Rydberg blockade on a 17-site patch of the square lattice, at detuning Δ = 2

17 atoms sit on a square grid of spacing 1 (dots are empty):
  .  1  2  3  .
  4  5  6  7  .
  8  9 10 11 12
 13 14 15 16  .
  .  . 17  .  .
A radius of 2.1 blockades 61 pairs. No such pair may be doubly excited. In units of half the Rabi frequency, H = −Σ σˣᵢ − Δk on the allowed configurations, where k counts excited atoms and Δ = 2. Bound the lowest energy E₀.

Bounds, including those on Hψ/ψ, ⟨k⟩ and the cliques' levels, are rounded outwards (lower ones down, upper ones up). Widths come from the printed bounds.

Keeping the blockade only inside the cliques {1,2,3,6}, {4,5,8,9}, {7,10,11,12,16}, {13}, {14,15,17} enlarges the space, which can only lower the energy. Each clique is then a superatom whose drive grows as √size, with lowest level −(2 + √(4 + 4×5))/2 > −3.45, −(2 + √(4 + 4×4))/2 > −3.237, −(2 + √(4 + 4×3))/2 = −3 and −(2 + √(4 + 4×1))/2 > −2.415, so E₀ ≥ −3.45 − 2×3.237 − 3 − 2.415 = −15.339.

Off-diagonal elements are ≤ 0, so E₀ ≥ min Hψ/ψ for any ψ > 0 (Barta). The N(k) configurations with k excitations leave at most F(k) atoms free to be excited. Take ψ = 0.91ᵏ. Then Hψ/ψ (last column) is lowest for an excited set that leaves the most free:
k | N | such a set | its free atoms | F | −k/0.91 − 2k − 0.91F ≥
0 | 1 | {} | {1…17} | 17 | −15.47
1 | 17 | {12} | {1…6,8,9,13,14,15,17} | 12 | −14.02
2 | 75 | {12,17} | {1…6,8,9,13} | 9 | −14.39
3 | 101 | {3,12,17} | {4,5,8,9,13} | 5 | −13.85
4 | 35 | {3,5,12,13} | {17} | 1 | −13.31
5 | 1 | {3,5,12,13,17} | {} | 0 | −15.5
So this ψ gives E₀ ≥ −15.50. From above, ψ = 1.3ᵏ weights the rows by N×1.69ᵏ ≈ 1, 28.7, 214, 488, 286, 13.8. The unrounded weights give ⟨k⟩ ≥ 3.037, so E₀ ≤ −(2 + 2/1.3)⟨k⟩ ≤ −10.74.

Now let ψ be any function of k. Barta gives E₀ ≥ −13.89 if every ratio r(k) = ψ(k+1)/ψ(k) has F(k)r(k) ≤ 13.89 − 2k − k/r(k−1). Rounding each down:
  r(0) = 13.89/17 → 0.817
  r(1) = (13.89 − 2 − 1/0.817)/12 → 0.888
  r(2) = (13.89 − 4 − 2/0.888)/9 → 0.848
  r(3) = (13.89 − 6 − 3/0.848)/5 → 0.87
  r(4) = (13.89 − 8 − 4/0.87)/1 → 1.292
and finally 13.89 − 10 − 5/1.292 ≈ 0.020 ≥ 0. This is a tridiagonal eigenproblem with squared off-diagonals (k+1)F(k) = 17, 24, 27, 20, 5. Rayleigh's upper bound replaces F(k) by its mean (k+1)N(k+1)/N(k), giving 17, 2²×75/17 ≈ 17.6, 3²×101/75 ≈ 12.1, 4²×35/101 ≈ 5.54, 5²×1/35 ≈ 0.714.

Or each excited atom brings its own factor:
atoms | neighbours | factor | true occupation ≈
12, 17 | 12: {7,10,11,16} | 1.4 | 0.83
3, 13 | 3: {1,2,6,7,11} | 1.35 | 0.78
1, 4 | 1: {2…6,9} | 0.7 | 0.01
2, 8 | 2: {1,3,5,6,7,10} | 0.77 | 0.01
16 | 16: {7,10,11,12,14,15,17} | 0.29 | 0.004
7, 14 | 7: {2,3,5,6,10,11,12,16} | 0.69 | 0.001
11, 15 | 11: {3,6,7,9,10,12,15,16} | 0.69 | 0.01
5 | 5: {1,2,4,6…10,14} | 1.34 | 0.75
6, 9 | 6: {1…5,7,9,10,11,15} | 0.34 | 0.01
10 | 10: {2,5…9,11,12,14,15,16,17} | 0.18 | 0.0003
Of the 230 configurations, none is worse than the first of these three:
  {3,4,10} excited, none free: −6 − 1/1.35 − 1/0.7 − 1/0.18 ≥ −13.725
  none excited, all free: −2×0.7 − 2×0.77 − 2×1.35 − 1.34 − 2×0.34 − 4×0.69 − 0.18 − 2×1.4 − 0.29 ≥ −13.690
  {6,8,16} excited, none free: −6 − 1/0.34 − 1/0.77 − 1/0.29 ≥ −13.689
So E₀ ≥ −13.725, against −15.50 with one factor.

Barta's and Rayleigh's bounds, each optimized separately, with parameters counted after symmetry and widths relative to the 2.1812 that driving provably gains below −10:
  ψ(k), from the two tridiagonal eigenvalues (5 parameters): [−13.8856, −11.0117], 132%
  a factor per excited atom (10 parameters): [−13.6593, −12.1589], 69%
  × a function of k (14 parameters): [−12.7846, −12.1654], 28%
  × a factor per free atom (23 parameters, 0.1 s): [−12.3075, −12.1790], 5.9%
  × pair factors at distance 2 in the blockade graph (52 parameters, 0.1 s): [−12.2223, −12.1798], 1.9%
  eigenvector (all 230 configurations): [−12.1813, −12.1812]

Elsewhere ψ(k) gives [−3.45, −3.13] at Δ = −4, [−8.40, −6.56] at Δ = 0 and [−100.26, −100.03] at Δ = 20. For large Δ the ends approach −5Δ − 5/Δ and −5Δ − 0.714/Δ.